Hydrogen in a three-quarter ball: local-energy bounds

In atomic units, H = −½∇² − 1/r acts in the 3D continuum region r < 3, 0 < φ < 3π/2, with ψ = 0 at r = 3 and ψ = 0 on the flat part of the boundary. The wave function is regular at r = 0. Bound E, the lowest level with the angular factor (sin θ)^(2/3) sin(2φ/3), from both sides. Levels are counted within that sector.

Bounds, including intermediate ones, are rounded outwards (lower ones down, upper ones up). Gaps and shortfalls come from the printed numbers.

Removing the wall at r = 3 lowers every level, to the Coulomb level n = 2/3 + 1 = 5/3, so E ≥ −1²/(2·(5/3)²) = −0.1800. A share 0.44 of the kinetic energy holds −1/r above its level n = 5/3, −0.18/0.44. The other 0.56 sees the empty cavity, whose lowest level exceeds 0.9134, so E ≥ 0.56·0.9134 − 0.18/0.44 ≥ 0.1024. The tangent 1/r ≤ (5/9)/r² + 9/20 turns the empty cavity's Bessel order 7/6 into 1/2. That function's first positive zero exceeds 3.141, so E ≥ 3.141²/18 − 9/20 ≥ 0.09810.

The angular factor is an eigenfunction of the angular Laplacian with eigenvalue −10/9. Put r = 3x and write the radial function as r^(2/3) f(x). On 0 < x < 1,
  Hf = [−3x f″ − 10f′ − 18f]/(54x).
The boundary condition is f(1) = 0. If f > 0 inside, E lies between the extremes of the local energy e = Hf/f (Barta). For e to stay finite, f needs f′(0) = −(9/5)f(0) (the cusp) and f″(1) = −(10/3)f′(1).

For f = a₀ + a₁x + a₂x² + a₃x³ that means 9a₀ + 5a₁ = 0, a₀ + a₁ + a₂ + a₃ = 0 and 5a₁ + 13a₂ + 24a₃ = 0, so f = 55 − 99x + 51x² − 7x³ = (1 − x)(55 − 44x + 7x²). Then e = (76 − 21x)/(495 − 396x + 63x²), which is least at x = 0 and greatest at x = 1, so 76/495 ≤ E ≤ 55/162.

Degree 5 allows:
  f = (1 − x)(265 − 212x − 2x² + 39x³ − 9x⁴) = 265 − 477x + 210x² + 41x³ − 48x⁴ + 9x⁵,
  f′ = −477 + 420x + 123x² − 192x³ + 45x⁴,
  f″ = 420 + 246x − 576x² + 180x³,
  54x·Hf = 3126x − 5748x² + 2910x³ − 126x⁴ − 162x⁵,
  e = (521 − 437x + 48x² + 27x³)/(2385 − 1908x − 18x² + 351x³ − 81x⁴).
Expand both polynomials in x^j(1 − x)^(4 − j):
j | numerator | denominator | ratio
0 | 521 | 2385 | 0.21845
1 | 1647 | 7632 | 0.21580
2 | 1863 | 8568 | 0.21744
3 | 896 | 4131 | 0.21690
4 | 159 | 729 | 0.21811
The denominators are positive, so f has no other zero and e is a weighted mean of the ratios. Rows 1 and 0 prove 0.21580 ≤ E ≤ 0.21845. Subdivision sharpens that to 0.21691 ≤ E ≤ 0.21845, with e least near x = 0.44.

Degree 7 does better:
  f = (1 − x)(5330 − 4264x − 25x² + 729x³ − 105x⁴ − 48x⁵ + 12x⁶) = 5330 − 9594x + 4239x² + 754x³ − 834x⁴ + 57x⁵ + 60x⁶ − 12x⁷,
  f′ = −9594 + 8478x + 2262x² − 3336x³ + 285x⁴ + 360x⁵ − 84x⁶,
  f″ = 8478 + 4524x − 10008x² + 1140x³ + 1800x⁴ − 504x⁵,
  54x·Hf = 62478x − 112494x² + 49812x³ + 8742x⁴ − 10026x⁵ + 1272x⁶ + 216x⁷,
  e = (10413 − 8336x − 34x² + 1423x³ − 248x⁴ − 36x⁵)/(47970 − 38376x − 225x² + 6561x³ − 945x⁴ − 432x⁵ + 108x⁶).
Expand both polynomials in x^j(1 − x)^(6 − j):
j | numerator | denominator | ratio
0 | 10413 | 47970 | 0.2170732
1 | 54142 | 249444 | 0.2170507
2 | 114481 | 527445 | 0.2170482
3 | 126187 | 581301 | 0.2170769
4 | 76652 | 353178 | 0.2170350
5 | 24399 | 112401 | 0.2170710
6 | 3182 | 14661 | 0.2170384
Rows 4 and 3 prove 0.2170350 ≤ E ≤ 0.2170769.

The next level in the sector is Δ ≈ 1.84 higher. Polynomials fitted to flatten e about a numerical solution's energy, checked exactly, give:
degree | lower | upper | gap/Δ | seconds
5 | 0.21675 | 0.21745 | 3.8e-4 | 0.007
7 | 0.2170548 | 0.2170579 | 1.7e-6 | 0.01
9 | 0.217056353 | 0.217056375 | 1.2e-8 | 0.02

At E ≈ 0.2171 the eigenfunction's series begins 1 − 1.8x + 0.795x² + 0.141x³ − 0.156x⁴ + 0.0105x⁵, and f/5330 begins 1 − 1.8x + 0.795x² + 0.141x³ − 0.156x⁴ + 0.0107x⁵. The printed f of degree 7 has ⟨r⟩ ≈ 1.560, against 1.560 for the eigenfunction (both uncertified). Its bounds are 2.3e-5 Δ apart, while its mean energy agrees with E to 1e-8 Δ. The comparison bounds fall short of the best upper bound by 0.22 Δ (free atom), 0.062 Δ (shared kinetic energy) and 0.065 Δ (inverse-square tangent).

The sector's lowest level of H + gr² is concave in g, with slope ⟨r²⟩. Local-energy bounds put it above 0.24387 at g = 0.01, above 0.18995 at g = −0.01 and below 0.21706 at g = 0. The two chords give 2.681 ≤ ⟨r²⟩ ≤ 2.711.